Ground state of a quantum graph with two independent loops and four Dirichlet ends

The wires are AB, BC, CD, CE, EF, EG, EI, GH, HI, HJ, HK, IK, BO, GO, IO, KO of length 1. On each, the Hamiltonian is −d²/dx². At an end marked O, ψ = 0. At the vertices A to K, ψ is continuous and its outgoing slopes add up to zero. Bound the lowest level λ₁.

Bounds are rounded outwards (lower ones down, upper ones up), and the tabulated energies are rounded up. Gaps come from the printed bounds.

The total length is 16, and cutting AB, CD, EF or HJ would isolate a part from O, so rearrangement onto an interval with one free end gives λ₁ ≥ π²/1024 ≥ 0.00963.

The torsion function w solves −w″ = 1. Its vertex values, named after the vertices, obey Σ(own − neighbour's)/ℓ = Σℓ/2, summed over a vertex's wires, of lengths ℓ:

2A − 2B = 1
−2A + 6B − 2C = 3
−2B + 6C − 2D − 2E = 3
−2C + 2D = 1
−C + 4E − F − G − I = 2
−2E + 2F = 1
−2E + 6G − 2H = 3
−G + 4H − I − J − K = 2
−E − H + 4I − K = 2
−2H + 2J = 1
−2H − 2I + 6K = 3

So (A, B, C, D, E, F, G, H, I, J, K) = (559, 492, 716, 783, 672, 739, 482, 573, 483, 640, 419)/134.

wire | ℓ | w, with x from the first end | maximum | ∫w | ∫w²
AB | 1 | 559/134 − x²/2 | 4.172 at A | 4.005 | 16.06
BC | 1 | 246/67 + 291x/134 − x²/2 | 5.343 at C | 4.591 | 21.31
CD | 1 | 358/67 + x − x²/2 | 5.843 at D | 5.677 | 32.25
CE | 1 | 358/67 + 23x/134 − x²/2 | 5.358 at x = 23/134 | 5.262 | 27.70
EF | 1 | 336/67 + x − x²/2 | 5.515 at F | 5.348 | 28.63
EG | 1 | 336/67 − 123x/134 − x²/2 | 5.015 at E | 4.389 | 19.43
EI | 1 | 336/67 − 61x/67 − x²/2 | 5.015 at E | 4.393 | 19.47
GH | 1 | 241/67 + 79x/67 − x²/2 | 4.276 at H | 4.020 | 16.20
HI | 1 | 573/134 − 23x/134 − x²/2 | 4.276 at H | 4.024 | 16.23
HJ | 1 | 573/134 + x − x²/2 | 4.776 at J | 4.609 | 21.27
HK | 1 | 573/134 − 87x/134 − x²/2 | 4.276 at H | 3.785 | 14.44
IK | 1 | 483/134 + 3x/134 − x²/2 | 3.605 at x = 3/134 | 3.449 | 11.92
BO | 1 | 246/67 − 425x/134 − x²/2 | 3.672 at B | 1.919 | 4.81
GO | 1 | 241/67 − 415x/134 − x²/2 | 3.597 at G | 1.882 | 4.62
IO | 1 | 483/134 − 208x/67 − x²/2 | 3.604 at I | 1.886 | 4.64
KO | 1 | 419/134 − 176x/67 − x²/2 | 3.127 at K | 1.647 | 3.53

For a positive function, the least value of −w″/w is a lower bound (Barta), so λ₁ ≥ 1/max w ≥ 0.1711. As a trial state, w gives λ₁ ≤ ∫w/∫w² ≈ 60.89/262.5, at most 0.2320.

Grounding one more vertex (ψ = 0 there) gives a lowest level of at most λ₂. The new torsion function peaks at 4.970 for A, 4.389 for B, 3.831 for C, 4.267 for D, 2.885 for E, 4.351 for F, 40/9 for G, 4.693 for H, 4.378 for I, 5.343 for J and 5.129 for K. With E grounded it has A = 5/2, B = 2, C = 2, D = 5/2, F = 1/2, G = 79/61, H = 291/122, I = 189/122, J = 176/61, K = 221/122 and peaks at J, so Barta gives λ₂ ≥ 0.346.

With more digits, the energy of w is 60.8856/262.494 ≈ 0.23195, and its variance is 16/262.494 − 0.23195² ≈ 0.00715. Temple's bound is 0.23195 − 0.00715/(0.346 − 0.23195), so λ₁ ≥ 0.1692, no better than Barta's 0.1711. Each further step solves −v″ = w and replaces w by v. The table gives its energy and variance, and Temple's bound both with λ₂ ≥ 0.346 and with λ₂ ≥ 0.498, which an exact count of levels proves.

step | upper | variance | lower, with 0.346 | with 0.498 | smaller gap/upper | time so far
1 | 0.23195 | 0.00715 | 0.1692 | 0.2050 | 12% | <1 ms
2 | 0.2290495 | 0.00012742 | 0.22795 | 0.22857 | 0.21% | 3 ms
3 | 0.2287801 | 1.77×10⁻⁵ | 0.228629 | 0.228714 | 0.029% | 5 ms
4 | 0.2287321 | 3.4×10⁻⁶ | 0.228703 | 0.228719 | 0.0057% | 7 ms